Intermediate Hamiltonians for a Coulomb potential with an exponential well in two dimensions

In the continuum in two dimensions, H = −½∇² + V(r) in atomic units, with V(r) = −1/r − 0.5e^(−r). Bound the lowest level E with |m| = 1 and with |m| = 2, by splitting off a solvable Coulomb Hamiltonian H₀ and projecting the rest on N functions. Errors, in brackets, are relative to the binding energy.

Bounds are rounded outwards (lower ones down, upper ones up), and the Sturmians' κ and Z in the safe direction. Errors come from the printed numbers.

Write H = H₀ + W with W > 0. By Cauchy–Schwarz, W ≥ Σ|i⟩(B⁻¹)ᵢⱼ⟨j| for any N functions, where Bᵢⱼ = ⟨i|1/W|j⟩. Bazley takes H₀'s lowest eigenstates, so the levels are bounded below by those of an N×N matrix, but capped at the first level of H₀ that is left out. Ritz's upper bound uses ⟨i|W|j⟩ in place of B⁻¹. Integrals and eigenvalues are enclosed in interval arithmetic, and errors are measured from the middle of a validated node count's interval. The tables give that matrix's lowest eigenvalue, the cap, and the resulting bounds.

For |m| = 1, −0.285141441 < E < −0.285141440, and the next level is between −0.08919 and −0.08918. The base potential −1.26/r leaves W = 0.26/r − 0.5e^(−r). H₀'s levels begin −0.3528, −0.127008 and −0.0648, and its first two reduced radial functions are r^(3/2) e^(−21r/25) and (1 − 42r/125)r^(3/2) e^(−63r/125). In the first, ⟨1/W⟩ ≈ 15.8396, whose inverse 0.0631329 replaces ⟨W⟩ ≈ 0.0683910. For N = 2, with normalized functions, B ≈ [[15.8396, −1.74495], [−1.74495, 28.6628]] and B⁻¹ ≈ [[0.0635592, 0.00386939], [0.00386939, 0.0351240]].
N | matrix's lowest | cap | lower | Ritz | lower, next level
1 | −0.28967 | −0.127008 | −0.2897 (1.6%) | −0.28440 (0.26%) | −0.1271 (43%)
2 | −0.28932 | −0.0648 | −0.2894 (1.5%) | −0.28466 (0.17%) | −0.0919 (3.0%)
3 | −0.28925 | −0.0392 | −0.2893 (1.5%) | −0.28471 (0.15%) | −0.0910 (2.0%)
4 | −0.28922 | −0.0262413 | −0.2893 (1.5%) | −0.28472 (0.15%) | −0.0908 (1.8%)
6 | −0.28920 | −0.014112 | −0.2892 (1.4%) | −0.28473 (0.14%) | −0.0907 (1.7%)

Bound Coulomb states are not complete, but the Sturmians Sₙ, which are r^(3/2) e^(−κr) times Laguerre polynomials orthonormal in the weight 1/r, are. With a base −Z/r, they make H₀ + ½κ² diagonal, with entries κ(n + 1.5) − Z for n = 0, 1, …. Projecting W on Sₙ/r then proves E ≥ −½κ² if that diagonal plus B⁻¹ is positive, and no omitted entry is negative. Any Z ≥ 1.2 keeps W positive, and Z is taken about as large as the omitted entries allow. The Ritz column uses its own κ, at which −½κ² is its result. For N = 1, κ = 0.75554 and Z = 1.88 give the entries −0.74669 and 0.00885, and B⁻¹ ≈ 0.746704 lifts the first to 0.000014. For N = 2, κ = 0.75529 and Z = 2.6 give the entries −1.467065, −0.711775 and 0.043515. Then B ≈ [[0.68109444, 0.020033900], [0.020033900, 0.65838967]], and the sum [[0.00247546, −0.0447161], [−0.0447161, 0.808443]] has determinant 1.7×10⁻⁶.
N | κ | Z | lower | Sturmian Ritz | time
1 | 0.75554 | 1.88 | −0.28543 (0.10%) | −0.2836 (0.54%) | 30 ms
2 | 0.75529 | 2.6 | −0.285232 (0.032%) | −0.285050 (0.032%) | 80 ms
3 | 0.755214 | 3.3 | −0.285175 (0.012%) | −0.285050 (0.032%) | 0.1 s
4 | 0.755182 | 4.1 | −0.2851500 (0.0030%) | −0.285088 (0.019%) | 0.2 s
6 | 0.7551714 | 5.6 | −0.28514193 (0.00017%) | −0.2851348 (0.0023%) | 0.4 s
From below, one Sturmian beats the best result with six bound states.

For |m| = 2, −0.084582138 < E < −0.084582137, and the next level is between −0.042470 and −0.042469. With the base −1.26/r, H₀'s levels begin −0.127008, −0.0648 and −0.0392, and its first two reduced radial functions are r^(5/2) e^(−63r/125) and (1 − 18r/125)r^(5/2) e^(−9r/25). In the first, ⟨1/W⟩ ≈ 24.5256, whose inverse 0.0407737 replaces ⟨W⟩ ≈ 0.0444149. For N = 2, with normalized functions, B ≈ [[24.52562, −6.901517], [−6.901517, 50.84764]] and B⁻¹ ≈ [[0.0423929, 0.00575395], [0.00575395, 0.0204476]].
N | matrix's lowest | cap | lower | Ritz | lower, next level
1 | −0.08623 | −0.0648 | −0.0863 (2.0%) | −0.0825 (2.5%) | −0.0648 (53%)
2 | −0.085421 | −0.0392 | −0.08543 (1.0%) | −0.08421 (0.44%) | −0.0436 (2.7%)
3 | −0.085212 | −0.0262413 | −0.08522 (0.75%) | −0.08437 (0.25%) | −0.04320 (1.7%)
4 | −0.085124 | −0.0187882 | −0.08513 (0.65%) | −0.08442 (0.19%) | −0.04307 (1.4%)
6 | −0.085049 | −0.0109869 | −0.08505 (0.55%) | −0.08446 (0.14%) | −0.04297 (1.2%)

The deeper base −3.4/r, tuned for N = 6, has the levels −0.9248, −578/1225 and −578/2025. In its lowest state, ⟨1/W⟩ ≈ 0.961625, whose inverse 1.03991 replaces ⟨W⟩ ≈ 1.22919. For N = 2, with normalized functions, B ≈ [[0.9616245, −0.3052317], [−0.3052317, 2.040353]] and B⁻¹ ≈ [[1.09175, 0.163323], [0.163323, 0.514544]].
N | matrix's lowest | cap | lower | Ritz | lower, next level
1 | 0.1151 | −578/1225 | −0.472 (458%) | 0.305 (461%) | −0.472 (1010%)
2 | −0.06991 | −578/2025 | −0.286 (238%) | −0.0622 (26%) | −0.286 (573%)
3 | −0.084137 | −578/3025 | −0.192 (127%) | −0.0833 (1.5%) | −0.192 (352%)
4 | −0.0846672 | −578/4225 | −0.1369 (62%) | −0.08446 (0.14%) | −0.1369 (222%)
6 | −0.0846684 | −0.08 | −0.084669 (0.10%) | −0.08447 (0.13%) | −0.0800 (88%)
The cap sets the lower bound on E at N = 1, 2, 3 and 4.

With Sturmians, the entries are κ(n + 2.5) − Z. For N = 1, κ = 0.41191 and Z = 1.44 give the entries −0.410225 and 0.001685, and B⁻¹ ≈ 0.410245 lifts the first to 0.000020. For N = 2, κ = 0.411371 and Z = 1.85 give the entries −0.8215725, −0.4102015 and 0.0011695. Then B ≈ [[1.2157553, 0.041450141], [0.041450141, 1.2296743]], and the sum [[0.0019078, −0.027758], [−0.027758, 0.40396]] has determinant 1.7×10⁻⁷.
N | κ | Z | lower | Sturmian Ritz | time
1 | 0.41191 | 1.44 | −0.08484 (0.30%) | −0.08413 (0.53%) | 40 ms
2 | 0.411371 | 1.85 | −0.084614 (0.038%) | −0.08443 (0.18%) | 90 ms
3 | 0.411315 | 2.2 | −0.0845901 (0.0094%) | −0.084538 (0.052%) | 0.2 s
4 | 0.4113 | 2.6 | −0.0845839 (0.0021%) | −0.084571 (0.013%) | 0.3 s
6 | 0.41129674 | 3.4 | −0.08458251 (0.00044%) | −0.08458154 (0.00071%) | 0.5 s
From below, two Sturmians beat the best result with six bound states.